One hole at infinite repulsion on a triangular prism

Five electrons, at most one to a site, move with the hopping T for each spin, whose one-particle matrix is also called T. For this Hamiltonian H, enclose the lowest eigenvalue E₀, and compare it with the fully polarized states, for
  (a) T = (2c₁†c₂ + 2c₁†c₃ + 3c₁†c₄ + 2c₂†c₃ + 3c₂†c₅ + 3c₃†c₆ + 2c₄†c₅ + 2c₄†c₆ + 2c₅†c₆ + h.c.)
  (b) T = (c₁†c₂ + c₁†c₃ + c₁†c₄ + c₂†c₃ + c₂†c₅ + c₃†c₆ + c₄†c₅ + c₄†c₆ + c₅†c₆ + h.c.)
  (c) T = (2c₁†c₂ + 2c₁†c₃ + c₁†c₄ + 2c₂†c₃ + c₂†c₅ + c₃†c₆ + 2c₄†c₅ + 2c₄†c₆ + 2c₅†c₆ + h.c.)
  (d) T = (2c₁†c₂ + 3c₁†c₃ + 2c₁†c₄ + 2c₂†c₃ + c₂†c₅ + 2c₃†c₆ + 2c₄†c₅ + 3c₄†c₆ + 2c₅†c₆ + h.c.)

Bounds are rounded outwards (lower ones down, upper ones up). Percentages come from the rounded numbers as printed.

(a) Split a state by the hole's site. Each hop maps one part unitarily onto another, so by Cauchy–Schwarz the energy is at least that of one particle whose amplitudes are the parts' norms, with every hopping negative (Nagaoka). For a positive vector, the least ratio of image to vector bounds that matrix from below. The negative hoppings map (1, 1, 1, 1, 1, 1) to (−7, −7, −7, −7, −7, −7), so E₀ ≥ −7.

Among polarized electrons the hole moves with −T. Here −T already has only negative hoppings, so a polarized state is a ground state. The amplitudes (1, 1, 1, 1, 1, 1) go to (−7, −7, −7, −7, −7, −7), and ⟨H⟩ = −42/6 = −7. The bounds meet, so E₀ = −7.

(b) The negative hoppings map (1, 1, 1, 1, 1, 1) to (−3, −3, −3, −3, −3, −3), so E₀ ≥ −3.

Here −T already has only negative hoppings, so a polarized state is a ground state. The amplitudes (1, 1, 1, 1, 1, 1) go to (−3, −3, −3, −3, −3, −3), and ⟨H⟩ = −18/6 = −3. The bounds meet, so E₀ = −3.

(c) The negative hoppings map (1, 1, 1, 1, 1, 1) to (−5, −5, −5, −5, −5, −5), so E₀ ≥ −5.

Here −T already has only negative hoppings, so a polarized state is a ground state. The amplitudes (1, 1, 1, 1, 1, 1) go to (−5, −5, −5, −5, −5, −5), and ⟨H⟩ = −30/6 = −5. The bounds meet, so E₀ = −5.

(d) The negative hoppings map (15, 11, 15, 15, 11, 15) to (−97, −71, −97, −97, −71, −97), so E₀ ≥ −97/15 ≥ −6.4667.

Here −T already has only negative hoppings, so a polarized state is a ground state. The amplitudes (4, 3, 4, 4, 3, 4) go to (−26, −19, −26, −26, −19, −26), and ⟨H⟩ = −530/82 = −265/41 ≤ −6.4634.

Hence −6.4667 ≤ E₀ ≤ −6.4634, a gap of 0.051% of the trial energy's depth below the spectrum's mean (at 0). Numerically (uncertified) E₀ ≈ −6.46410, so the lower bound has 79% of the slack.